Is there a complete gap above band 1 of a rectangular lattice with plane group pm?

An atom in the infinite continuum has H = −∇² + V with

V = 1.5 sin y + cos x cos y − cos x sin y.

The coordinates are the phases bᵢ·r of the cell's reciprocal basis, so ∇² = ∂x² + 1.5∂y², with energies in units of ħ²b₁²/2m. Reciprocal vectors G = (h, j) have integer entries, and |G|² = h² + 1.5j². Bound Δ = min E₂(k) − max E₁(k), over the whole Brillouin zone of the primitive cell.

Bounds are rounded outwards (lower ones down, upper ones up), and squared distances are rounded up. Percentages and bounds on Δ come from the printed numbers, unless marked “before rounding” or “by slope”.

Term by term V ≥ −(1.5×1 + 1×1 + 1×1) = −3.5, and subdividing the cell proves V ≥ v = −2.7. Treated as separate oscillators (uncertified), the wells give Δ ≈ 0.74.

well at (in units of π) | per primitive cell | V | curvatures κ | quanta √(2κ) | lowest level
(1, 1.62) | 1 | −2.69 | 1.30, 4.04 | 1.61, 2.84 | −0.47
(0, 1.15) | 1 | −1.12 | 0.447, 1.68 | 0.946, 1.83 | 0.27

Symmetry and time reversal leave 1/4 of the zone, a quadrilateral with corners Γ = (0, 0), X = (1/2, 0), Y = (0, 1/2) and S = (1/2, 1/2), where |k|² ≤ 5/8. Plane waves up to a cutoff give upper bounds. On the rest H(k) ≥ d(G) = (|G| − |k|max)² − 2.7. If every d exceeds 0.4, subtracting Σ V|G⟩⟨G|V/(d − 0.4) over them (Schur) gives a lower matrix, whose levels below 0.4 are lower bounds at every k. Where a coarse search puts the edges, the two matrices give:

G² up to | waves | least d | E₁ at S | E₂ at X
4 | 11 | (√5.5 − 0.791)² − 2.7 ≈ −0.3 | ≤ −0.587, no lower bound | ≤ −0.122, no lower bound
9 | 23 | (√10 − 0.791)² − 2.7 ≈ 2.9 | [−0.767, −0.736] | [−0.178, −0.164]
17.5 | 51 | (√22 − 0.791)² − 2.7 ≈ 12.5 | [−0.748459, −0.748398] | [−0.168727, −0.168718]

With 51 waves, the symmetry points and corners show that Δ ≤ −0.168 + 0.749 = 0.581:

k | levels for V = 0 | E₁ | E₂
Γ | 0, 1 (×2) | [−0.832, −0.831] | [0.290, 0.291]
X | 1/4 (×2) | [−0.770, −0.769] | [−0.169, −0.168]
Y | 3/8 (×2) | [−0.803, −0.802] | [0.308, 0.309]
S | 5/8 (×4) | [−0.749, −0.748] | [−0.095, −0.094]

In between, use that H(k) − |k|² is affine in k. Cut the domain into six cells and freeze the lowest state of each centre. Its energy is at least E₁ and convex in k, so the corners prove E₁ ≤ −0.684:

corners | top Ritz value there
Γ, Y, (1/4, 1/4) | −0.741, −0.697, −0.773
Γ, X, (1/4, 1/4) | −0.779, −0.684, −0.753
(1/4, 1/4), Y, (1/4, 1/2) | −0.739, −0.773, −0.760
(1/4, 1/4), (1/4, 1/2), S | −0.736, −0.758, −0.697
(1/4, 1/4), X, (1/2, 1/4) | −0.744, −0.720, −0.737
(1/4, 1/4), (1/2, 1/4), S | −0.742, −0.737, −0.691

For E₂, cut the domain afresh, and in each cell add to the lower matrix a large multiple of the projector on the centre's lowest state. That has rank one, so the least eigenvalue μ is still at most E₂. For any point c, μ − |k − c|² is concave in k, so its least value at the corners bounds the whole cell. With rounded entries this gives E₂ ≥ −0.214:

corners | μ there | c | squared distance to c | least difference
Γ, Y, S | 0.270, 0.295, −0.194 | (0.44, 0.44) | 0.484, 0.199, 0.009 | −0.214
Γ, (1/4, 0), (1/4, 1/4) | 0.288, −0.028, −0.001 | (0.25, 0.09) | 0.075, 0.013, 0.039 | −0.041
(1/4, 0), (3/8, 1/8), (1/4, 1/4) | −0.026, −0.129, 0.003 | (3/8, 1/8) | 0.040, 0, 0.040 | −0.129
(1/4, 0), X, (3/8, 1/8) | −0.042, −0.192, −0.121 | X | 0.063, 0, 0.040 | −0.192
(1/4, 1/4), X, (1/2, 1/4) | −0.027, −0.180, −0.146 | (0.5, 0.08) | 0.106, 0.010, 0.044 | −0.190
(1/4, 1/4), (1/2, 1/4), S | −0.030, −0.145, −0.106 | (0.5, 0.32) | 0.070, 0.008, 0.049 | −0.155

Conversely, E₁ ≥ −0.748459 at S and E₂ ≤ −0.168718 at X, so Δ ≤ 0.579741. The slack is the distance to that, as a share of its size. Now bisect the worst cell repeatedly, each half keeping its parent's bound if that is better. Here the corner values and distances aren't rounded. For comparison, the last column uses only that √(E + 2.7) has slope at most 1 in k, with at least as many cells.

cells | max E₁ ≤ | min E₂ ≥ | Δ ≥ | slack | time | Δ ≥, by slope
2 + 2 | −0.536 | −0.267 | 0.269 | 54% | 14 ms | −1.952
6 + 6 | −0.684 | −0.204 | 0.480 | 17% | 58 ms | −0.835
24 + 24 | −0.7447 | −0.1689 | 0.5758 | 0.68% | 0.3 s | −0.122
100 + 24 | −0.74839 | −0.16881 | 0.57958 | 0.028% | 0.6 s | 0.306

So 0.57958 ≤ Δ ≤ 0.579741, and the gap is complete. Before rounding, the cutoff's uncertainty in the two levels behind the upper bound makes up 47% of this interval. Discarding the cells whose bounds rule them out puts the maximum within 0.05 of S and the minimum within 0.025 of X, up to symmetry, so the gap is indirect. The oscillator estimate is about 1.3 times the gap.

The same proof at other depths gives:

V scaled by | max E₁ | min E₂ | Δ
0.25 | [0.341, 0.342] | [0.219, 0.220] | [−0.123, −0.121]
0.5 | [0.012, 0.013] | [0.133, 0.134] | [0.120, 0.122]
0.75 | [−0.354, −0.352] | [0.001, 0.002] | [0.353, 0.356]
1 | [−0.748459, −0.74839] | [−0.16881, −0.168718] | [0.57958, 0.579741]

The gap opens between 0.25 and 0.5 times this depth.